Lehmann's bounds on two ¹Σ⁺ levels of BLiH⁷⁺ (line with spacings R and 3R/2, R = 0.8 bohr)

Two electrons move in the continuum around fixed nuclei: H, B and Li lie on a line in that order, with spacings R and 3R/2, where R = 0.8. In atomic units Ĥ = h₁ + h₂ + 1/r₁₂, with h = −∇²/2 − 1/r_H − 5/r_B − 3/r_Li. Energies omit the nuclear repulsion, 5/0.8 + 15/1.2 + 3/2 = 20.25. The point group is C∞v, of whose rotations about the z axis only multiples of 45° are used to sort the states. In the sector ¹Σ⁺ (totally symmetric), the levels are E₀ ≤ E₁ ≤ …, with each multiplet counted once. Enclose the lowest few together.

Energy bounds are rounded outwards (lower ones and ρ down, upper ones up), and certified gaps are rounded up. The height above E₀ and its percentage come from the printed bounds.

The states of h below −1.82 are counted by the eigenvalues above 1 of its Birman–Schwinger kernel. Expanding that in 1950 Sturmians, with a bound on the rest, shows that eigenvalue number 32 is at most 0.977, so there are only 31: 11×σ + 6×π + 3×δ + φ. Gaussian orbitals |i⟩ approximate those, and 4×σ + 2×π more allow for correlation. Bounds on their residuals prove h ≥ Σ eᵢ|i⟩⟨i| − 1.82(1 − P), where P projects on all 39. These are the main ones used below, with their radius about the centre of charge, their mean inverse distance from each kind of centre (which shows where they sit) and their e:

orbital | √⟨r²⟩ | ⟨1/r_H⟩ | ⟨1/r_B⟩ | ⟨1/r_Li⟩ | e
1σ | 0.463 | 1.25 | 5.00 | 0.84 | −16.264
2σ | 0.930 | 0.57 | 1.02 | 2.91 | −9.298
3σ | 1.16 | 1.90 | 1.47 | 0.70 | −6.458
4σ | 1.1 | 0.72 | 1.37 | 1.30 | −5.525
5σ | 1.7 | 0.60 | 0.71 | 0.93 | −4.078
6σ | 2.1 | 0.82 | 0.76 | 0.52 | −3.200
7σ | 2.0 | 0.80 | 0.69 | 0.72 | −3.084

Without repulsion a configuration has its bare energy, the sum of its e. A state with an electron outside P is only known to lie above −16.264 − 1.82 = −18.084, a ceiling on every bound from these orbitals. Bazley's projection restores part of the repulsion: by Cauchy–Schwarz, 1/r₁₂ is at least the operator that is (Q r₁₂ Q)⁻¹ on a set Q of configurations and 0 elsewhere, so that replacement lowers every level.

Alone in Q, a configuration is lifted by 1/⟨r₁₂⟩, which is less than its true ⟨1/r₁₂⟩, while the others stay at their bare energies. The lowest few are:

sector | configuration | bare | ⟨r₁₂⟩ | bare + 1/⟨r₁₂⟩ | ⟨1/r₁₂⟩
¹Σ⁺ | (1σ)² | −16.264 − 16.264 = −32.528 | 0.4386 | −30.25 | 3.12
¹Σ⁺ | 1σ 2σ | −16.264 − 9.298 = −25.562 | 1.164 | −24.70 | 1.03
¹Σ⁺ | 1σ 3σ | −16.264 − 6.458 = −22.722 | 0.9276 | −21.64 | 1.48
¹Σ⁺ | 1σ 4σ | −16.264 − 5.525 = −21.789 | 1.116 | −20.89 | 1.30
¹Σ⁺ | 1σ 5σ | −16.264 − 4.078 = −20.342 | 1.793 | −19.78 | 0.708
¹Σ⁺ | 1σ 6σ | −16.264 − 3.200 = −19.464 | 1.884 | −18.93 | 0.753
¹Σ⁺ | 1σ 7σ | −16.264 − 3.084 = −19.348 | 1.850 | −18.81 | 0.680

That projection supplies a ρ ≤ Eₙ. Take the lowest n Ritz functions ψ of K correlated Gaussians, with upper bounds λ and residuals r = (Ĥ − λ)ψ. If their matrix of (Ĥ − x)(Ĥ − ρ) has k negative eigenvalues, then at least k levels lie between x and ρ, so Eₙ₋ₖ > x. That is Lehmann's bound. Even with half its kinetic energy, h is certified to stay above −32. So with T the electrons' kinetic energy and any s > 0, Ĥ + c ≥ (T + s)/2 for c = 64 + s/2. Dividing the product by Ĥ + c gives a weighted bound, in which (ρ + c)μ takes the place of ‖r‖² when x is near λ, for a certified μ ≥ 2⟨r|(T + s)⁻¹|r⟩. For comparison, "one by one" estimates the gap from applying that to single functions from the top down, each taking as its ρ the better of the result for the level above and Bazley's bound on it.

¹Σ⁺ has 15·16/2 (σ⊗σ) + 8·9/2 (π⊗π) + 3·4/2 (δ⊗δ) + 1·2/2 (φ⊗φ) = 163 configurations. With Q made from the lowest orbitals:

orbitals | size of Q | E₀ ≥ | E₁ ≥ | E₂ ≥
1 | 1 | −30.248 | −25.562 | −22.722
2 | 3 | −30.231 | −24.686 | −22.722
3 | 6 | −30.196 | −24.677 | −21.789
5 | 7 | −30.189 | −24.677 | −21.789
8 | 13 | −30.136 | −24.652 | −21.594
13 | 22 | −30.128 | −24.634 | −21.592
18 | 47 | −30.107 | −24.629 | −21.545
31 | 94 | −30.096 | −24.623 | −21.529
35 | 126 | −30.049 | −24.607 | −21.510
39 | 163 | −29.840 | −24.595 | −21.414

Take n = 2, ρ = −21.414, s = 20 and c = 74. In brackets is each Ritz value's gap to its weighted lower bound, with both rounded outwards:

K | λ₀ | λ₁ | seconds
8 | −29.353 (2.393) | −24.345 (5.587) | 0.4
16 | −29.519 (0.489) | −24.513 (1.352) | 0.9
32 | −29.548 (0.067) | −24.548 (0.295) | 1.7
64 | −29.5520 (0.0075) | −24.556 (0.046) | 4.6
128 | −29.55244 (0.00073) | −24.5576 (0.0034) | 14
256 | −29.552480 (0.000089) | −24.55773 (0.00045) | 51

At K = 256, the certified gaps compare with the estimates from the matrix's diagonal alone:

level | ‖r‖²/(ρ − λ) | unweighted gap | μ(ρ + c)/(ρ − λ) | weighted gap | one by one
E₀ | 4.52/8.138480 ≈ 0.56 | 0.56 | 1.37×10⁻⁵·52.586/8.138480 ≈ 8.9×10⁻⁵ | 0.000089 | 0.00014
E₁ | 3.26/3.14373 ≈ 1.0 | 1.1 | 2.66×10⁻⁵·52.586/3.14373 ≈ 0.00044 | 0.00045 | 0.00044

level | leading configurations (uncertified) | best enclosure | height above E₀
E₀ | (1σ)² 98% | [−29.552569, −29.552480] | —
E₁ | 1σ 2σ 98% | [−24.55818, −24.55773] | [4.994300, 4.994839] (±0.0054%)